⁶⁰Cu in the f7/2–p3/2 shell model with pairing and quadrupole forces, spin 3

⁶⁰Cu is modelled as nine protons and eleven neutrons outside an inert ⁴⁰Ca core, in the finite basis of the orbits 0f7/2 and 1p3/2 at ε = 0 and 2.1 MeV. They interact only through isovector pairing of time-reversed states, with G = 0.4 MeV (so that a J = 0 pair in one orbit gains (j + ½)G), and the force −0.06 MeV·(r₁r₂/b²)² P₂(cos θ₁₂) between distinct nucleons, for oscillator orbitals of length b. Bound E, the lowest of the 42 levels with spin I = 3.

After allowing for any numerical error, bounds are rounded outwards (lower ones down, upper ones up). Gaps come from the printed numbers, and each set of other percentages is rounded to sum to 100%, counting any unlisted rest.

Diagonal elements of the interaction V, in MeV:
f7/2–f7/2, J = 0…7: −1.89, −0.23, −0.14, −0.01, 0.10, 0.15, 0.10, −0.14
f7/2–p3/2, J = 2…5: −0.17, 0.03, 0.24, −0.30 (T = 0) and −0.18, 0.09, 0.06, 0.14 (T = 1)
p3/2–p3/2, J = 0…3: −1.04, −0.05, 0.15, −0.05
Between J = 0 pairs in f7/2, p3/2, V ≈ [−1.89, −1.44; −1.44, −1.04].

Average over all determinants of protons (f7/2)⁸ (p3/2)¹, neutrons (f7/2)⁸ (p3/2)³. Pair counts times means of the unrounded V, isospin 0 then 1, are 36·(−0.0321) + 84·(−0.0158) for f7/2–f7/2, 16·(−0.0540) + 48·0.0540 for f7/2–p3/2 and 1.875·(−0.0486) + 4.125·(−0.0523) for p3/2–p3/2. With Σε = 8.4, this centroid, taken without regard to spin, is 7.34.

H is the sum over 190 pairs of V + (ε₁ + ε₂)/19, whose lowest eigenvalues, with their (J, T), are at least −2.889 (0, 1), −0.368 (1, 0), −0.319 (5, 0), −0.316 (2, 1), −0.289 (3, 0), −0.136 (7, 0) and −0.130 (4, 1). So E ≥ 190·(−2.889) ≥ −548.91. By Yang's bound one pair state holds at most 20·6/(2·24) = 5/2 pairs, so filling the multiplets gives E ≥ (15/2)·(−2.889) + (15/2)·(−0.368) + (55/2)·(−0.319) + (75/2)·(−0.316) + (35/2)·(−0.289) + (75/2)·(−0.136) + 55·(−0.130) ≥ −62.36.

Minimizing ⟨H⟩ over two-body density matrices that obey necessary conditions gives a lower bound. Coupled to good angular momentum, the matrix has 30 entries, with ⟨I²⟩ = 12 (which fixes the spin only on average) and ⟨T²⟩ ≥ 2. D, Q and G require ⟨O†O⟩ ≥ 0 for O = aa, a†a† and a†a, and T1 and T2 require ⟨O†O + OO†⟩ ≥ 0 for a†a†a† and a†a†a, in blocks labelled by the rank and isospin of O. Where a row's optimum clearly violates a block not yet imposed, one is named. The last row gives up isospin averaging, to fix exactly Z = 9 valence protons.
conditions | blocks, largest size | E ≥ | gap | violated eigenvalue | time
D | 12, 3 | −293.45 | 10153% | G(1, 0): −19 | 20 ms
DQ | 24, 3 | 0.14 | 235% | G(1, 0): −0.59 | 20 ms
DG | 28, 4 | 2.89 | 142% | Q(3, 0): −0.12 | 40 ms
DQG | 40, 4 | 4.59 | 84% | T2(3/2, 1/2): −0.037 | 70 ms
+T1 | 58, 12 | 4.59 | 84% | T2(3/2, 1/2): −0.037 | 90 ms
+T2 | 79, 34 | 5.10 | 67% | – | 0.3 s
+sharp Z | 86, 68 | 5.75 | 45% | – | 2 s
From above, diagonalization (206 states, 60 ms) gives 7.09. So 5.75 ≤ E ≤ 7.09 MeV, with the lower bound from the +sharp Z row, whose own certificate isn't printed. Gaps to that upper bound are shares of 2.96 MeV, the depth of V's lowest eigenvalue.

In the trial state, the DQG certificate's squares make up its gap of 2.50 MeV (G 93%, Q 7%). Of its 16 G blocks, these matter most. Listed, from unrounded values, are the lowest eigenvalue at the DQ optimum, the MeV lost if the block is dropped, its squares' value in the trial state, and the main transitions in its leading square.
block | eigenvalue | loss | value | transitions
(3, 0) | −0.59 | 0.87 | 1.63 | 66% p3/2→p3/2, 30% p3/2→f7/2
(1, 0) | −0.59 | 0.23 | 0.36 | 63% f7/2→f7/2, 37% p3/2→p3/2
(2, 0) | −0.15 | 0.11 | 0.12 | 86% p3/2→f7/2, 14% f7/2→p3/2
(5, 0) | −0.15 | 0.0081 | 0.19 | 94% f7/2→f7/2, 5% p3/2→f7/2
(7, 0) | −0.02 | 0.0059 | 0.01 | 100% f7/2→f7/2

The orbits' occupations (uncertified), and the number of pairs in the fullest J = 0 isotriplet:
optimum | f7/2 | p3/2 | pairs
DQ | 14.37 | 5.63 | 6.09
DQG | 15.18 | 4.82 | 3.53
+T1 | 15.18 | 4.82 | 3.53
+T2 | 15.25 | 4.75 | 3.36
diagonalization | 15.75 | 4.25 | 3.01

The lowest level of each of these spins, with the same H, has these two lower bounds and upper bound:
I | DQG | +T2, proton number fixed exactly | E ≤
0 | 4.22 | 5.75 | 6.49
1 | 4.26 | 5.33 | 7.13
2 | 4.37 | 5.44 | 6.34
3 | 4.59 | 5.75 | 7.09
4 | 4.98 | 6.24 | 8.22
5 | 5.58 | 6.89 | 8.10
6 | 6.41 | 7.73 | 10.04
These figures can't order I = 0, 1, 3 or 4 against I = 2. Above the I = 2 level, I = 5 lies at 0.55 to 2.66 and I = 6 lies at 1.39 to 4.60 MeV.